Slowest relaxation of a stirred mixture of 4 species

N particles react by
2A ⇌ A + B, k = 1 forward, 1 back
A + C ⇌ A + D, k = 2 forward, 4 back
A + C ⇌ B + D, k = 3 forward, 6 back
B + C ⇌ B + D, k = 1 forward, 2 back
2C ⇌ C + D, k = 1 forward, 2 back
2C ⇌ 2D, k = 1 forward, 4 back
C + D ⇌ 2D, k = 3 forward, 6 back
at rates k·nn′/N, or k·n(n − 1)/N for like reactants. Bound the master equation's least nonzero decay rate Δ, over all compositions, as N → ∞.

All bounds are rounded outwards (lower ones down, upper ones up). The percentage width comes from the printed bounds.

Write dp/dt = −Hp/N. Detailed balance holds at A:B:C:D = 1:1:2:1, so H is similar to a sum of positive terms hᵢⱼ, one for each pair of particles. It conserves n(C) + n(D). Two particles: H = [[2,−1], [−2,1]] on AA,AB; H = [[5,−4,0,−6], [−2,4,0,0], [0,0,1,−2], [−3,0,−1,8]] on AC,AD,BC,BD; H = [[4,−2,−8], [−2,5,−12], [−2,−3,20]] on CC,CD,DD; and H = 0 on any other pair. So a pair term has norm at most 22.64.

Upper bounds. The fractions obey a′ = −a² + ab − 3ac + 6bd, b′ = a² − ab + 3ac − 6bd, c′ = −5ac + 4ad − bc + 8bd − 3c² − cd + 14d², d′ = 5ac − 4ad + bc − 8bd + 3c² + cd − 14d². Near an equilibrium, linear observables are eigenfunctions up to an error of order 1/√N, so each nonzero eigenvalue x of the linearized dynamics is at least Δ. Among the species present, its matrix is minus the Jacobian. For absent species it is instead minus the rate matrix of one such particle in that background, which counts as lost when a reaction leaves two of them. A search for equilibria with low x gave these examples. By composition A:B:C:D,
0:1:0:0 has [[1,0,0,0], [0,0,0,0], [0,0,1,−2], [0,0,−1,8]], x(x − 1)(x² − 9x + 6) = 0, so Δ ≤ (9 − √57)/2 ≤ 0.72509.
1:1:0:0 has [[1,−1,0,0], [−1,1,0,0], [0,0,6,−12], [0,0,−6,12]]/2, x²(x − 1)(x − 9) = 0, so Δ ≤ 1.
0:0:2:1 has [[6,−6,0,0], [−6,6,0,0], [0,0,13,−26], [0,0,−13,26]]/3, x²(x − 4)(x − 13) = 0, so Δ ≤ 4.
6:6:2:1 has [[12,−12,18,−36], [−12,12,−18,36], [6,−6,49,−98], [−6,6,−49,98]]/15, x²(5x² − 57x + 64) = 0, so Δ ≤ (57 − √1969)/10 ≤ 1.263.
1:1:2:1 has [[7,−7,3,−6], [−7,7,−3,6], [6,−6,19,−38], [−6,6,−19,38]]/5, x²(5x² − 71x + 138) = 0, so Δ ≤ (71 − √2281)/10 ≤ 2.325.
1:1:4:2 has [[13,−13,3,−6], [−13,13,−3,6], [12,−12,32,−64], [−12,12,−32,64]]/8, x²(8x² − 122x + 285) = 0, so Δ ≤ (61 − √1441)/8 ≤ 2.880.

Lower bounds. H² sums products of pair terms that coincide (≥ 0), share one particle (T) or are disjoint (R ≥ 0). If T + tR ≥ κH for n particles and some fixed t, averaging over the n-subsets of N particles gives T + tR(n − 3)/(N − 3) ≥ κH(N − 2)/(n − 2). For large N the left side is at most H², so Δ ≥ κ/(n − 2). For n = 3, κ is the least generalized eigenvalue away from the zero mode. On the classes of connected states on which H acts:
AAA,AAB,ABB: H = [[6,−2,0], [−6,4,−2], [0,−2,2]], T = [[30,−14,4], [−42,20,−6], [12,−6,2]], κ² − 6κ + 1 = 0, κ = 3 − 2√2
AAC,AAD,ABC,ABD,BBC,BBD: H = [[12,−8,−1,−6,0,0], [−4,10,0,−1,0,0], [−2,0,7,−6,0,−12], [−6,−2,−3,13,0,0], [0,0,0,0,2,−4], [0,0,−3,0,−2,16]], T = [[106,−92,−4,−58,0,12], [−46,80,7,−8,0,0], [−8,28,48,−54,12,−120], [−58,−16,−27,114,0,12], [0,0,6,0,6,−36], [6,0,−30,6,−18,132]], 83κ⁵ − 2433κ⁴ + 25461κ³ − 109929κ² + 159864κ − 33174 = 0, κ = 0.2472
ACC,ACD,ADD,BCC,BCD,BDD: H = [[14,−6,−8,0,−6,0], [−6,14,−20,0,0,−12], [−2,−5,28,0,0,0], [0,0,0,6,−4,−8], [−6,0,0,−4,14,−16], [0,−3,0,−2,−4,36]], T = [[146,−98,−48,12,−90,168], [−98,228,−436,24,66,−444], [−12,−109,400,0,12,36], [12,24,0,26,−36,−104], [−90,66,48,−36,160,−448], [42,−111,36,−26,−112,792]], κ = −2.342
CCC,CCD,CDD,DDD: H = [[12,−4,−8,0], [−6,14,−16,−24], [−6,−8,30,−36], [0,−2,−6,60]], T = [[108,−52,−104,384], [−78,230,−240,−696], [−78,−120,710,−2196], [48,−58,−366,2508]], 7κ³ − 478κ² + 8455κ − 40800 = 0, κ = 8.079
That proves nothing.
For n = 4, t = 1, κ is the least generalized eigenvalue away from the zero mode. On the classes of connected states on which H acts:
AAAA,AAAB,AABB,ABBB: H = [[12,−3,0,0], [−12,9,−4,0], [0,−6,6,−3], [0,0,−2,3]], T + R = [[144,−54,12,0], [−216,114,−48,12], [72,−72,48,−18], [0,12,−12,6]], (κ − 6)(κ² − 15κ + 6) = 0, κ = (15 − √201)/2
the 8 states connected to AAAC: κ = 0.5644
the 9 states connected to AACC: κ = −1.177
the 8 states connected to ACCC: κ = 0.4545
CCCC,CCCD,CCDD,CDDD,DDDD: H = [[24,−6,−8,0,0], [−12,27,−20,−24,0], [−12,−15,44,−42,−48], [0,−6,−14,75,−72], [0,0,−2,−9,120]], T + R = [[528,−204,−256,480,384], [−408,942,−728,−1104,2688], [−384,−546,2268,−3372,−3840], [240,−276,−1124,5454,−11664], [24,84,−160,−1458,12432]], κ = 18.53
That proves nothing.

Lower bounds on Δ as n grows. Knabe's version uses only the n-particle gap ε and the pair term's norm, and the other columns are κ/(n − 2):
n | largest matrix | gap ε of H ≥ | Knabe (ε − 22.64)/(n − 2) | t = 0 | t = 1 | t = 100 | seconds
3 | 6 | 1.656 | none | fails (≈ −2.3) | fails (≈ −2.3) | fails (≈ −2.3) | 0.03
4 | 9 | 2.11 | none | fails (≈ −0.78) | fails (≈ −0.59) | 0.270 | 0.04
5 | 12 | 2.591 | none | fails (≈ −0.27) | fails (≈ −0.0051) | 0.467 | 0.05
7 | 20 | 3.672 | none | 0.0881 | 0.306 | 0.686 | 0.1
10 | 36 | 5.59 | none | 0.171 | 0.404 | 0.7184 | 0.2
15 | 72 | 9.264 | none | 0.171 | 0.557 | 0.7232 | 0.3
25 | 182 | 16.68 | none | 0.171 | 0.655 | 0.72417 | 2

So 0.72417 ≤ Δ ≤ 0.72509, a width of 0.13% of the upper bound. A worst state (uncertified) at n = 25, t = 100 has mean composition ≈0:96:4:<1%, against 0:100:0:0% for the best equilibrium above.